Low levels of a Klapisch-type model potential, bounded by tangent power laws

In the continuum in three dimensions, H = −½∇² + V(r) in atomic units, with V(r) = −(1 + 18e^(−4r) + 2r e^(−2r))/r. A level (n,ℓ) has n radial nodes and angular momentum ℓ. Bound (0,0), (0,1), (1,0), (1,1), (0,3), (1,2), (2,1) and (1,3), with errors relative to each level's binding energy.

Bounds are rounded outwards (lower ones down, upper ones up). Errors and gaps come from the printed numbers.

Here V′ = 1/r² + 4e^(−2r) + 18(1 + 4r)e^(−4r)/r² is positive, and V″ = −2/r³ − 8e^(−2r) − 36(1 + 4r + 8r²)e^(−4r)/r³. If V is a convex function of h(r), each tangent c + a h lies below V and bounds every level from below, by min–max. Concavity gives upper bounds. Any contact radius t is valid. The tables round the best t, and give the tangent's a and c, the level in the potential a h, and the bound that results. Errors are measured from the middle of the node count's intervals, in the last table.

For h = −1/r, rV″ + 2V′ = 8(1 − r − 36e^(−2r))e^(−2r) is negative, so V is concave in h. Then a = 1 + 4t²e^(−2t) + (18 + 72t)e^(−4t) and c = (4t − 2)e^(−2t) + 72e^(−4t). The Coulomb levels give E ≤ c − 0.5a²/N², with N = n + ℓ + 1. This is best where t³V′ = t + 4t³e^(−2t) + 18t(1 + 4t)e^(−4t) equals N².
level | N | t | a | c | level of a h | upper | error
(0,0) | 1 | 0.054 | 18.646 | 56.41 | −173.84 | −117.4 | 2.4%
(0,1) | 2 | 0.31 | 12.8748 | 20.427 | −20.720 | −0.29 | 92%
(1,0) | 2 | 0.31 | 12.8748 | 20.427 | −20.720 | −0.29 | 95%
(1,1) | 3 | 9 | 1.000 | 5×10⁻⁷ | −0.0556 | −0.055 | 57%
(0,3) | 4 | 16 | 1.000000 | 8×10⁻¹³ | −0.03125000 | −0.0312499 | 0.0037%
(1,2) | 4 | 16 | 1.00000 | 8×10⁻¹³ | −0.0312500 | −0.031249 | 0.28%
(2,1) | 4 | 16 | 1.000 | 8×10⁻¹³ | −0.03125 | −0.0312 | 44%
(1,3) | 5 | 25 | 1.0000000 | 2×10⁻²⁰ | −0.020000000 | −0.01999999 | 0.0044%

From below, V ≥ −19/r gives E ≥ −180.5/N²: −181 for (0,0), −45.2 for (0,1), −45.2 for (1,0), −20.1 for (1,1), −11.3 for (0,3), −11.3 for (1,2), −11.3 for (2,1) and −7.22 for (1,3).

A validated node count gives the true levels. They are shown with the gap between the best bounds above, the uncertified mean radius, and the local power 1 + rV″/V′ there:
level | E between | envelope gap | ⟨r⟩ | power
(0,0) | −120.31 and −120.30 | 53% | 0.0816 | −1.07
(0,1) | −3.491 and −3.490 | 1290% | 0.424 | −1.90
(1,0) | −6.375 and −6.374 | 705% | 0.436 | −1.93
(1,1) | −0.1273 and −0.1272 | 15800% | 4.91 | −1.04
(0,3) | −0.03125107 and −0.03125106 | 36100% | 18.0 | −1.00
(1,2) | −0.0313383 and −0.0313382 | 36000% | 20.9 | −1.00
(2,1) | −0.05606 and −0.05605 | 20100% | 12.4 | −1.00
(1,3) | −0.02000088 and −0.02000087 | 36000% | 31.5 | −1.00

Of the seven steps between these levels in order of energy, the envelopes prove (0,0) < (1,0). Concavity in −1/r itself (Baumgartner–Grosse–Martin) puts (1,0) below (0,1), (1,2) below (0,3) and (2,1) below (1,2), in fact by 2.9, 0.000087 and 0.025.